Local-energy lower bounds in the S sector of (p, μ⁺, μ⁻)

Particle 1 is a proton of mass 8.88, 2 is an antimuon of mass 1, and 3 is a muon of mass 1, idealized as nonrelativistic point charges in continuous space. With ħ, e and the antimuon's mass set to 1,
H = p₁²/17.76 + p₂²/2 + p₃²/2 − 1/r₁ − 1/r₂ + 1/r₁₂,
where r₁ and r₂ are measured from particle 3 and p₃ = −p₁ − p₂.
The S sector has L = 0 and even parity. Its continuum starts at E∞ = −0.44939271…, the 1s energy of (p, μ⁻), whose reduced mass is about 0.8988. Bound the bottom E₁ of its spectrum from below without knowing any higher level, with gaps relative to |E∞|.

Bounds are rounded outwards (lower ones down, upper ones up). Gaps come from the printed numbers, as does the final percentage, which is rounded up.

Barta's inequality. Take φ = exp(−S), which needn't be normalizable. Writing ψ = φf gives ⟨H⟩ = ∫ |φ|² Σᵢ|∇ᵢf|²/(2mᵢ) + ⟨Hφ/φ⟩, so E₁ is at least the infimum of the local energy Hφ/φ = V + Σᵢ(ΔᵢS − |∇ᵢS|²)/(2mᵢ). The poles of the potential V cancel if S's slope in each distance is exactly that pair's reduced mass times its attraction, here (222/247) × 1, 0.5 × 1 and −(222/247) × 1. That gives S₀ ≈ 0.898785r₁ + 0.5r₂ − 0.898785r₁₂ and, with θᵢ the angle at particle i,
Hφ/φ ≈ −1.149 + 0.091 cos θ₁ + 0.449 cos θ₂ − 0.449 cos θ₃.
This is least on a straight line, since a stationary triangle would need all three cosines' coefficients to share a strict sign. With particle 1, 2 or 3 in the middle it is −1.240, −1.956 or −0.160, so E₁ ≥ −1.96. Dropping the repulsion and p₃² gives −4.94, which is worse. From above, 126 Hylleraas terms reach only −0.449326, so the bound is E₁ ≤ E∞ ≤ −0.449392.

Cubic corrections. Take S = S₀ + P/(ℓ² + r₁² + r₂²) with ℓ = 3, where the cubic P leaves those slopes unchanged wherever two particles meet. Hφ/φ is concave in P, so the best P solves a convex problem. Its terms were dropped one at a time, always the one least missed on a sample of triangles. The table admits them in the reverse order, and gives the best bound so far:
term added | E₁ ≥ | gap/|E∞|
r₁₂² | −1.96 | 3.4
r₁(r₂² − r₁₂²) | −1.48 | 2.3
r₂(r₁² − r₁₂²) | −1.368 | 2.0
r₂³ | −1.312 | 1.9
r₁₂³ | −1.306 | 1.9
[r₁r₂(r₁ + r₂ − r₁₂) + r₁₂(r₁² + r₂²)/2] | −1.261 | 1.8
r₁³ | −0.973 | 1.2
r₁₂(r₁² − r₂²) | −0.951 | 1.1
r₁² | −0.906 | 1.0
r₂² | −0.902 | 1.0
With all the terms, ℓ = 1 gives −1.047, ℓ = 7 gives −1.117 and ℓ = 20 gives −1.6.

Certificates. Clearing denominators turns Hφ/φ − E into a polynomial of degree 11, and its Bernstein coefficients are checked to be nonnegative on boxes of size and shape that cover all triangles, however large. With P's coefficients rounded, which can cost a little,
P = 1.5r₁₂² − 0.37r₁(r₂² − r₁₂²) proves E₁ ≥ −1.48;
P = 2.79r₁₂² − 0.781r₁³ − 0.721r₂³ − 0.878r₁₂³ − 1.26r₁(r₂² − r₁₂²) − 1.16r₂(r₁² − r₁₂²) + 1.37[r₁r₂(r₁ + r₂ − r₁₂) + r₁₂(r₁² + r₂²)/2] proves E₁ ≥ −0.976;
P = 1.66r₁² + 2.59r₁₂² − 0.781r₁³ − 0.757r₂³ − 0.804r₁₂³ − 1.27r₁(r₂² − r₁₂²) − 0.979r₂(r₁² − r₁₂²) − 0.321r₁₂(r₁² − r₂²) + 1.32[r₁r₂(r₁ + r₂ − r₁₂) + r₁₂(r₁² + r₂²)/2] proves E₁ ≥ −0.908. On a few triangles, the local energy of S₀ compares as follows with that for the last P, whose three parts use the unrounded slopes:
r₁, r₂, r₁₂ | Hφ/φ for S₀ | S's three slopes | V | terms linear in S | quadratic term | Hφ/φ
1, 2, 1 | −1.24 | 1.01, 0.0979, −0.124 | −0.50 | 1.16 | −0.68 | −0.02
1, 5, 4 | −1.24 | 0.848, −0.259, 0.522 | −0.95 | 0.86 | −0.21 | −0.30
1, 5, 6 | −0.16 | 1.09, 0.0556, 0.144 | −1.033 | 1.226 | −0.640 | −0.447
2, 1, 1 | −1.96 | 0.773, 0.409, −0.220 | −0.500 | 0.968 | −0.914 | −0.446
2, 3, 4 | −0.58 | 0.839, 0.0745, 0.383 | −0.58333 | 0.20141 | −0.51354 | −0.89546
2, 10, 10 | −0.74 | 0.901, −0.185, 0.254 | −0.50 | 0.40 | −0.46 | −0.56
4, 5, 1 | −1.24 | 0.886, −0.0944, −0.373 | 0.55 | −0.01 | −0.51 | 0.03
5, 2, 4 | −1.50 | 0.0692, 0.433, 0.359 | −0.45 | 0.46 | −0.24 | −0.23

What holds the cubic bound down at ℓ = 3. The dual optimum (uncertified) is a distribution over the triangles where Hφ/φ is least. Each row merges nearby triangles and shows the heaviest:
weight | r₁, r₂, r₁₂
44% | 2.16, 3.01, 4.27
21% | 0.890, 0.890, ≈ 0 (flat)
17% | infinitely large, as 1.00 : 1.00 : ≈ 0 (flat)
12% | ≈ 0, 3.01, 3.01 (flat)
5% | infinitely large, as 1.00 : ≈ 0 : 1.00 (flat)
1% | all others

Higher degrees. Take S = S₀ + P/(ℓ² + r₁² + r₂²)ⁿ, with P of degree 2n + 1 and ℓ from a coarse scan:
n | coefficients | ℓ | E₁ ≥ | gap/|E∞| | seconds
1 | 10 | 3 | −0.902 | 1.0 | 0.9
2 | 40 | 3 | −0.4788 | 0.065 | 6
3 | 98 | 3 | −0.449616 | 5.0e-4 | 80
So −0.449616 ≤ E₁ ≤ −0.449392. That doesn't decide whether the μ⁺ binds, but any binding is under 0.050% of |E∞|.